Ground-state energy in 3 dimensions of matter with the Yukawa repulsion exp(−8r)/r

Identical classical particles lie in 3 dimensions at mean density 1, with the pair energy v(r) = exp(−8r)/r. Bound e₀, the infimum of the energy per particle e over all periodic configurations, with any cell and any number of particles in it.

Bounds are rounded outwards (lower ones down, upper ones up). Gaps come from the printed bounds.

The potential is a mixture of Gaussians, v = ∫ exp(−τr²) dμ with dμ = exp(−16/τ) dτ/√(πτ). Each is positive and has a positive transform, so it contributes at least the larger of 0 and [(π/τ)^(3/2) − 1]/2. So split v at τ = π into the narrow part s and the wide part w, with ŵ(k) = ∫₀^π (π/τ)^(3/2) exp(−π²k²/τ) dμ. Poisson summation gives
e = b + ½ Σ n s(r) + ½ Σ m ŵ(k),
where n is the mean number of partners at distance r, m ≥ 0 is the Bragg intensity at |k| > 0 (1 for each reciprocal vector of a lattice), and transforms use exp(−2πik·x). Both sums are nonnegative, as in Onsager's argument, so e₀ ≥ b = [ŵ(0) − w(0)]/2 ≈ (0.001205553 − 0.000958271)/2, which rounds down to 0.000123641.

Crystals, with both sums taken over all shells and their tails bounded:
crystal | first two r (n) | ½ Σ n s | first two k (m) | ½ Σ m ŵ | e, at most
fcc | 1.122 (12), 1.587 (6) | 0.00047785 | 1.091 (8), 1.26 (6) | 0.00007862 | 0.00068012
ideal hcp | 1.122 (12), 1.587 (6) | 0.000477859 | 1.029 (1.5), 1.091 (2) | 0.000078646 | 0.00068015
bcc | 1.091 (8), 1.26 (6) | 0.000493719 | 1.122 (12), 1.587 (6) | 0.000078279 | 0.00069564
A15 | 1 (1.5), 1.118 (6) | 0.00053549 | 1 (1.5), 1.118 (6) | 0.00008140 | 0.00074054
simple cubic | 1 (6), 1.414 (12) | 0.000834167 | 1 (6), 1.414 (12) | 0.000102851 | 0.00106066
diamond | 0.866 (4), 1.414 (12) | 0.00203455 | 0.866 (4), 1.414 (12) | 0.00016277 | 0.00232097

The sums can't both be small. For any radial Schwartz function g, Σ n g(r) − Σ m ĝ(k) = ĝ(0) − g(0), so g ≤ s and ĝ ≥ −ŵ give Cohn and Kumar's bound e₀ ≥ b + [ĝ(0) − g(0)]/2. One shell, the same in r and k, satisfies this identity for every cubic in x = πr² times e⁻ˣ if 8x² − 42x + 35 = 0 and n = m = eˣ/((4/3)x − 1). The larger root is x = 4.211, so r = 1.1578 and n = 14.61. A cubic can thus gain at most (14.61/2)(5.537×10⁻⁵ + 9.787×10⁻⁶), which rounds up to 0.000476. With x = πr² and y = πk², the transform takes x, x², x³ times e⁻ˣ to 1.5 − y, 3.75 − 5y + y², 13.125 − 26.25y + 10.5y² − y³ times e⁻ʸ. So
g = (0.00193 + 0.000473x + 0.000425x² − 0.000104x³) e⁻ˣ has
ĝ = (0.00286825 + 0.000132y − 0.000667y² + 0.000104y³) e⁻ʸ.
Interval arithmetic proves both inequalities for this pair, which gains 0.000469125: e₀ ≥ 0.000592.

Optimized polynomials, verified in the same way. Gaps are relative to the upper bound. The shells (uncertified) are the first with a weight over 0.001 in the relaxed optimum, the cheapest n, m ≥ 0 that obey Poisson's formula to that degree. No configuration need have them.
degree | r (n) | k (m) | lower bound | gap | seconds
3 | 1.158 (14.6) | 1.158 (14.6) | 0.0005996 | 12% | 0.07
7 | 1.144 (13.5), 1.918 (33.5) | 1.144 (13.5), 1.918 (33.5) | 0.0006308 | 7.3% | 0.1
11 | 1.142 (13.4), 1.886 (27.8) | 1.142 (13.4), 1.886 (27.8) | 0.0006334 | 6.9% | 0.1
19 | 1.142 (13.4), 1.871 (25) | 1.142 (13.4), 1.871 (25) | 0.0006344 | 6.7% | 0.2
31 | 1.142 (13.4), 1.871 (24.9) | 1.142 (13.4), 1.871 (24.9) | 0.00063444 | 6.7% | 0.3
So 0.00063444 ≤ e₀ ≤ 0.00068012.

On the fcc crystal, the slack n (s − g)/2 or m (ŵ + ĝ)/2 of the last g is shared as 7.9% at r = 1.122, 30.5% at r = 1.587, 1.1% at r = 1.944, 21.6% at k = 1.091, 34.2% at k = 1.26, 2.6% at k = 1.782 and 2.1% farther out.

With the g of degree 31, Σ n (s − g) is at most twice the gap of 4.568×10⁻⁵ in any configuration at least as good as the best crystal here. For r ≤ 0.9, s − g ≥ 0.00035, so a particle averages at most 0.27 partners there, where an ideal gas has 3.1.